Power iteration with two-sided bounds for atoms coupled to cavities on a strip of three triangles

The bonds ⟨ij⟩ are 1–2, 1–3, 2–3, 2–4, 3–4, 3–5, 4–5. N bosonic excitations hop by −Σ t(bᵢ†bⱼ + bⱼ†bᵢ). On sites 1 and 5 a two-level atom holds at most one, at energy δ, and elsewhere a cavity holds any number, at energy 0. Enclose the lowest eigenvalue E₀ for
  (a) N = 2; t = 2 on 1–3, 3–5 and 1 elsewhere; δ = −4
  (b) N = 2; t = 2 on 2–3, 3–4 and 1 elsewhere; δ = −1
  (c) N = 2; t = 1; δ = 1

Bounds are rounded outwards (lower ones down, upper ones up). Percentages come from the rounded numbers as printed.

(a) Use the symmetric wavefunction ψ of the N positions, labelled by the sites' occupations. A hop from a site with n bosons then carries a factor n. No off-diagonal element is positive, so by Perron–Frobenius some ground state is nonnegative and has every symmetry. Up to the site permutation (1 5)(2 4), the amplitudes (with their weights) are ψ₁ on 11000 (4), ψ₂ on 10100 (4), ψ₃ on 10010 (4), ψ₄ on 10001 (2), ψ₅ on 02000 (2), ψ₆ on 01100 (4), ψ₇ on 01010 (2), ψ₈ on 00200 (1). The weight w counts the configurations that share an amplitude, times N!/Π nᵢ!. H is symmetric for the squared norm Σ wψ², and ⟨H⟩ = Σ wψ(Hψ)/Σ wψ². On the amplitudes, H acts as
  (Hψ)₁ = −4ψ₁ − ψ₂ − ψ₃ − ψ₅ − 2ψ₆
  (Hψ)₂ = −ψ₁ − 4ψ₂ − ψ₃ − 2ψ₄ − ψ₆ − 2ψ₈
  (Hψ)₃ = −ψ₁ − ψ₂ − 4ψ₃ − ψ₄ − 2ψ₆ − ψ₇
  (Hψ)₄ = −4ψ₂ − 2ψ₃ − 8ψ₄
  (Hψ)₅ = −2ψ₁ − 2ψ₆ − 2ψ₇
  (Hψ)₆ = −2ψ₁ − ψ₂ − 2ψ₃ − ψ₅ − ψ₆ − ψ₇ − ψ₈
  (Hψ)₇ = −2ψ₃ − 2ψ₅ − 2ψ₆
  (Hψ)₈ = −8ψ₂ − 4ψ₆

For any positive ψ, E₀ lies between the least and the greatest ratio Hψ/ψ (Collatz–Wielandt), taken entry by entry. A well-chosen constant minus H amplifies the ground state. Apply −3 − H repeatedly, removing common factors. Each row gives valid bounds, rounded outwards, with the first entry that sets each, and the best are kept:
ψ | Hψ | least ratio | greatest ratio
(1, 1, 1, 1, 1, 1, 1, 1) | (−9, −11, −10, −14, −6, −9, −6, −12) | −14.0000 (ψ₄) | −6.0000 (ψ₅)
(6, 8, 7, 11, 3, 6, 3, 9) | (−54, −91, −68, −134, −30, −55, −32, −88) | −12.1819 (ψ₄) | −9.0000 (ψ₁)
(36, 67, 47, 101, 21, 37, 23, 61) | (−353, −712, −489, −1170, −192, −375, −210, −684) | −11.5842 (ψ₄) | −9.1304 (ψ₇)
(245, 511, 348, 867, 129, 264, 141, 501) | (−2496, −5637, −3684, −9676, −1300, −2732, −1482, −5144) | −11.1604 (ψ₄) | −10.0775 (ψ₅)
The last ψ has ⟨H⟩ = −42089880/3875207 ≤ −10.8613.

Hence −11.1604 ≤ E₀ ≤ −10.8613, a gap of 10% of the trial energy's depth below the best unsymmetrized configuration (at −8). Numerically (uncertified) E₀ ≈ −10.8910, so the lower bound has 90% of the slack.

(b) Now
  (Hψ)₁ = −ψ₁ − 2ψ₂ − ψ₃ − ψ₅ − ψ₆
  (Hψ)₂ = −2ψ₁ − ψ₂ − 2ψ₃ − ψ₄ − ψ₆ − ψ₈
  (Hψ)₃ = −ψ₁ − 2ψ₂ − ψ₃ − ψ₄ − ψ₆ − ψ₇
  (Hψ)₄ = −2ψ₂ − 2ψ₃ − 2ψ₄
  (Hψ)₅ = −2ψ₁ − 4ψ₆ − 2ψ₇
  (Hψ)₆ = −ψ₁ − ψ₂ − ψ₃ − 2ψ₅ − ψ₆ − 2ψ₇ − 2ψ₈
  (Hψ)₇ = −2ψ₃ − 2ψ₅ − 4ψ₆
  (Hψ)₈ = −4ψ₂ − 8ψ₆

Apply −H repeatedly:
ψ | Hψ | least ratio | greatest ratio
(1, 1, 1, 1, 1, 1, 1, 1) | (−6, −8, −7, −6, −8, −10, −8, −12) | −12.0000 (ψ₈) | −6.0000 (ψ₁)
(6, 8, 7, 6, 8, 10, 8, 12) | (−47, −62, −53, −42, −68, −87, −70, −112) | −9.3334 (ψ₈) | −7.0000 (ψ₄)
(47, 62, 53, 42, 68, 87, 70, 112) | (−379, −503, −423, −314, −582, −749, −590, −944) | −8.6092 (ψ₆) | −7.4761 (ψ₄)
(379, 503, 423, 314, 582, 749, 590, 944) | (−3139, −4114, −3461, −2480, −4934, −6286, −5006, −8004) | −8.4848 (ψ₇) | −7.8980 (ψ₄)
The last ψ has ⟨H⟩ = −58488432/7008296 ≤ −8.3455.

Hence −8.4848 ≤ E₀ ≤ −8.3455, a gap of 2.2% of the trial energy's depth below the best unsymmetrized configuration (at −2). Numerically E₀ ≈ −8.3499, so the lower bound has 97% of the slack.

(c) Now
  (Hψ)₁ = ψ₁ − ψ₂ − ψ₃ − ψ₅ − ψ₆
  (Hψ)₂ = −ψ₁ + ψ₂ − ψ₃ − ψ₄ − ψ₆ − ψ₈
  (Hψ)₃ = −ψ₁ − ψ₂ + ψ₃ − ψ₄ − ψ₆ − ψ₇
  (Hψ)₄ = −2ψ₂ − 2ψ₃ + 2ψ₄
  (Hψ)₅ = −2ψ₁ − 2ψ₆ − 2ψ₇
  (Hψ)₆ = −ψ₁ − ψ₂ − ψ₃ − ψ₅ − ψ₆ − ψ₇ − ψ₈
  (Hψ)₇ = −2ψ₃ − 2ψ₅ − 2ψ₆
  (Hψ)₈ = −4ψ₂ − 4ψ₆

Apply 2 − H repeatedly:
ψ | Hψ | least ratio | greatest ratio
(1, 1, 1, 1, 1, 1, 1, 1) | (−3, −4, −4, −2, −6, −7, −6, −8) | −8.0000 (ψ₈) | −2.0000 (ψ₄)
(5, 6, 6, 4, 8, 9, 8, 10) | (−24, −28, −26, −16, −44, −52, −46, −60) | −6.0000 (ψ₈) | −4.0000 (ψ₄)
(17, 20, 19, 12, 30, 35, 31, 40) | (−87, −103, −96, −54, −166, −192, −168, −220) | −5.5334 (ψ₅) | −4.5000 (ψ₄)
(121, 143, 134, 78, 226, 262, 230, 300) | (−644, −752, −700, −398, −1226, −1416, −1244, −1620) | −5.4248 (ψ₅) | −5.1025 (ψ₄)
The last ψ has ⟨H⟩ = −4275488/796880 ≤ −5.3652.

Hence −5.4248 ≤ E₀ ≤ −5.3652, a gap of 1.1% of the trial energy's depth below the best unsymmetrized configuration (at 0). Numerically E₀ ≈ −5.3665, so the lower bound has 98% of the slack.